Sharing the kinetic energy among the terms of a three-quarter-power potential for strangeonium

In the continuum in three dimensions, H = −2∇² + V(r), in GeV and GeV⁻¹, for two quarks of mass 0.5, with V(r) = −0.6/r^(3/4) + 0.3r^(3/4). Bound the lowest level E for ℓ = 0, ℓ = 1 and ℓ = 3 by splitting H into two one-term problems. Errors, in brackets, are relative to the kinetic energy.

Bounds are rounded outwards (lower ones down, upper ones up), and the scaled levels ε are rounded down. Errors come from the printed numbers.

Give each term a share x of T = −2∇². The lowest level of a sum is at least the sum of the lowest levels, which by scaling are 2·0.3^(8/5) ε/x^(3/5) for −0.6/r^(3/4) and 2·0.15^(8/11) x^(3/11) ε for 0.3r^(3/4). Each ε is the level for coefficients of unit size. It depends on λ, where the centrifugal term is (λ² − ¼)/r². Validated node counts bound ε from below. The best shares make ⟨T⟩ equal in the pieces' own ground states. Next, λ²/r² can have its own shares y, so that a piece's kinetic part is proportional to x(−d²/dr² − 1/(4r²)) + yλ²/r², and its own λ is λ√(y/x). The best y make the pieces agree on ⟨1/r²⟩ too. Moments are uncertified, as is a piece's slack, which is its energy in the true state minus its lowest level. Errors are measured from the middle of the true level's interval.

For ℓ = 0, λ = 0.5, and the true level has 0.7745964 < E < 0.7745965, ⟨T⟩ ≈ 0.376 and ⟨1/r²⟩ ≈ 0.299. With ε = −0.322269 and 2.10813, equal shares give −0.14232 + 0.87826, or E ≥ 0.735 (11%), and ⟨T⟩ ≈ 0.171 and 0.479. Shares 0.305 and 0.695 give −0.19145 + 0.96078, or E ≥ 0.7693 (1.4%), with ⟨T⟩ ≈ 0.377 and 0.377, and ⟨1/r²⟩ ≈ 0.353 and 0.279. With both kinds of share:
term | x | y | own λ | ε | level | ⟨1/r²⟩ | share of slack
−0.6/r^(3/4) | 0.23 | 0.409 | 0.66676 | −0.270744 | −0.19052 | 0.302 | 76%
0.3r^(3/4) | 0.77 | 0.591 | 0.43804 | 2.05488 | 0.96306 | 0.302 | 24%
This sums to E ≥ 0.7725 (0.56%), so y removes 60% of the error. The radial function exp(−½(r/b)²) has ⟨H⟩ ≈ 3/b² − 0.637586/b^(3/4) + 0.322755b^(3/4). At b = 2.83 that is 0.3746 − 0.2922 + 0.7042, so E ≤ 0.787 (3.3%). The radial function exp(−½(r/b)^1.5) has ⟨H⟩ ≈ 1.692647/b² − 0.5317362/b^(3/4) + 0.39880212b^(3/4). At b = 2.12 that is 0.3766125 − 0.3026525 + 0.7006633, so E ≤ 0.774624 (0.0073%).

For ℓ = 1, λ = 1.5, and the true level has 1.2446824 < E < 1.2446825, ⟨T⟩ ≈ 0.447 and ⟨1/r²⟩ ≈ 0.0648. With ε = −0.145653 and 2.85386, equal shares give −0.0643 + 1.1889, or E ≥ 1.124 (27%), and ⟨T⟩ ≈ 0.0772 and 0.649. Shares 0.167 and 0.833 give −0.12420 + 1.36651, or E ≥ 1.2423 (0.53%), with ⟨T⟩ ≈ 0.446 and 0.447, and ⟨1/r²⟩ ≈ 0.0721 and 0.0637. With both kinds of share:
term | x | y | own λ | ε | level | ⟨1/r²⟩
−0.6/r^(3/4) | 0.1 | 0.2 | 2.1213 | −0.1062 | −0.123182 | 0.0649
0.3r^(3/4) | 0.9 | 0.8 | 1.4142 | 2.79637 | 1.367537 | 0.0649
This sums to E ≥ 1.24435 (0.074%), so y removes 86% of the error. The radial function r exp(−½(r/b)^1.6) has ⟨H⟩ ≈ 2.9221425/b² − 0.3977366/b^(3/4) + 0.4918051b^(3/4). At b = 2.56 that is 0.4458836 − 0.1965240 + 0.9953435, so E ≤ 1.244704 (0.0048%).

For ℓ = 3, λ = 3.5, and the true level has 1.8821760 < E < 1.8821761, ⟨T⟩ ≈ 0.585 and ⟨1/r²⟩ ≈ 0.0194. With ε = −0.0645718 and 3.99759, equal shares give −0.0285 + 1.6654, or E ≥ 1.636 (42%), and ⟨T⟩ ≈ 0.0342 and 0.908. Shares 0.0848 and 0.9152 give −0.082686 + 1.963931, or E ≥ 1.88124 (0.16%), with ⟨T⟩ ≈ 0.585 and 0.585, and ⟨1/r²⟩ ≈ 0.0206 and 0.0193. With both kinds of share:
term | x | y | own λ | ε | level | ⟨1/r²⟩
−0.6/r^(3/4) | 0.044 | 0.0936 | 5.1048 | −0.0433002 | −0.0821944 | 0.0194
0.3r^(3/4) | 0.956 | 0.9064 | 3.4080 | 3.9511 | 1.9643189 | 0.0194
This sums to E ≥ 1.882124 (0.0089%), so y removes 94% of the error. The radial function r³ exp(−½(r/b)^1.6) has ⟨H⟩ ≈ 4.5991484/b² − 0.2849291/b^(3/4) + 0.6593601b^(3/4). At b = 2.8 that is 0.5866261 − 0.1316341 + 1.4272209, so E ≤ 1.882213 (0.0063%).